Bose–Hubbard model on the simple cubic lattice at filling 1

Each site of the infinite simple cubic lattice holds any number of bosons, n = b†b. A site has 6 neighbours.
H = −Σ_⟨ij⟩ K_ij + Σ u_i, with K_ij = b_i†b_j + h.c. and u = 10n(n − 1).
Bound e, the lowest energy per site at mean density ⟨n⟩ = 1.

Bounds and percentage ranges are rounded outwards (lower ends down, upper ends up). Gaps and other percentages come from the printed numbers.

Anderson's bound writes H as a sum of overlapping cluster Hamiltonians h, each at least its lowest level. A chemical potential handles the density: replacing u by v = u − 0.4n shifts e by −0.4. Each h conserves N = Σ n, so small N can be diagonalized (levels at or near the minimum are rounded down, to certified floors). For the tail of large N, h is bounded by a sum of one-site floors, since ±K_ij ≤ n_i + n_j.
A bond has h = −K₁₂ + (1/6)(v₁ + v₂). On |1, 1⟩, |2, 0⟩ (symmetrized) it is [−2/15, −2; −2, 3.2]. For N = 0…2 the lowest levels are 0, −1.067, −1.0701. For whole n the floor is (5/3)n² − (41/15)n ≥ 2n − 46/15 on each end, so h ≥ 2N − 92/15, which is at least −0.1334 from N = 3 on. So e ≥ 0.4 + 3 × (−1.0701) ≥ −2.811.

For the star of bonds around a site, let h be 0.61u − 4.23n at the centre, plus the mean of 0.39u − 1.38n − 3K over its 6 neighbours. For N = 0…10 the lowest levels are 0, −4.575, −5.378, −6.012, −6.503, −6.854, −7.053, −7.0583, −6.75, −6.201, −5.452, and none is below −4.518 from there to N = 13. For whole n the floor is 6.1n² − 13.33n ≥ 2n − 9.23 on the centre and 0.65n² − 1.38n ≥ 2n − 4.29 on each of 6 tips, so h ≥ 2N − 34.97, which is at least −6.97 from N = 14 on. The stars add up to H with u replaced by u − 5.61n, so e ≥ 5.61 − 7.0583 ≥ −1.449.

Trial states bound e from above. The best Gutzwiller product of one-site states that was found has probabilities P(0), P(1), … ≈ 0.125, 0.754, 0.118, 0.003, <0.001, … with |⟨b⟩| = 0.76. From its unrounded amplitudes, on-site energy 2.548 and hopping −3.482 give e ≤ −0.934. Products of clusters of 2 sites, holding 1/6 of the bonds, give −0.958. Those of 4 sites, holding 1/3 of the bonds, give −0.984.

In the table, a cluster's bonds first have equal weights within a class, each with its share of its ends. Then each u, n and bond gets its own weight. The chemical potential is optimized for every entry. Sectors up to the listed N are certified one by one, on symmetric states, which hold the lowest level by Perron–Frobenius. A double star is a bond and every bond that touches it. An asterisk means that the tail's floor is reached, so a higher N could do better. Gaps from the reweighted bounds to −0.984 are relative to T = 3.48, the size of the hopping energy in the cluster product.
clusters | sites | N ≤ | states in the largest sector | e ≥ (equal) | e ≥ (reweighted) | gap | seconds
bonds | 2 | 24 | 13 | −2.811 | −2.811 | 53% | 0.08
4-rings | 4 | 8 | 29 | −1.948 | −1.948 | 28% | 0.05
two 4-rings on one bond | 6, 6 | 11 | 1120 | −1.716 | −1.644 | 19% | 1
stars | 7 | 13 | 298 | −1.485 | −1.449 | 13% | 0.4
double stars | 12 | 21 | 103899 | −1.490* | −1.379* | 11% | 92

For the double stars, leaving the weights of n, of u or of the bonds unoptimized gives −1.390, −1.386 or −1.403. With all weights free, also making equivalent sites agree on every P(n) up to n = 4 gives −1.370. Thus −1.370 ≤ e ≤ −0.984, and the Gutzwiller bound is too high by 1.4% to 13% of T.

With the hopping scaled by s, using reweighted stars:
s | e ≥ | Gutzwiller e ≤ | its largest |⟨b⟩|
1/4 | −0.047 | 0.000 | 0
1/2 | −0.237 | 0.000 | 0
3/4 | −0.685 | −0.212 | 0.59
5/4 | −2.446 | −1.899 | 0.83
3/2 | −3.580 | −2.998 | 0.87
2 | −6.069 | −5.419 | 0.92
As e is concave in s, the true hopping energy at s = 1 is at least (−6.069 + 0.984)/1 = −5.085 and at most (−0.984 + 0.237)/0.5 = −1.494.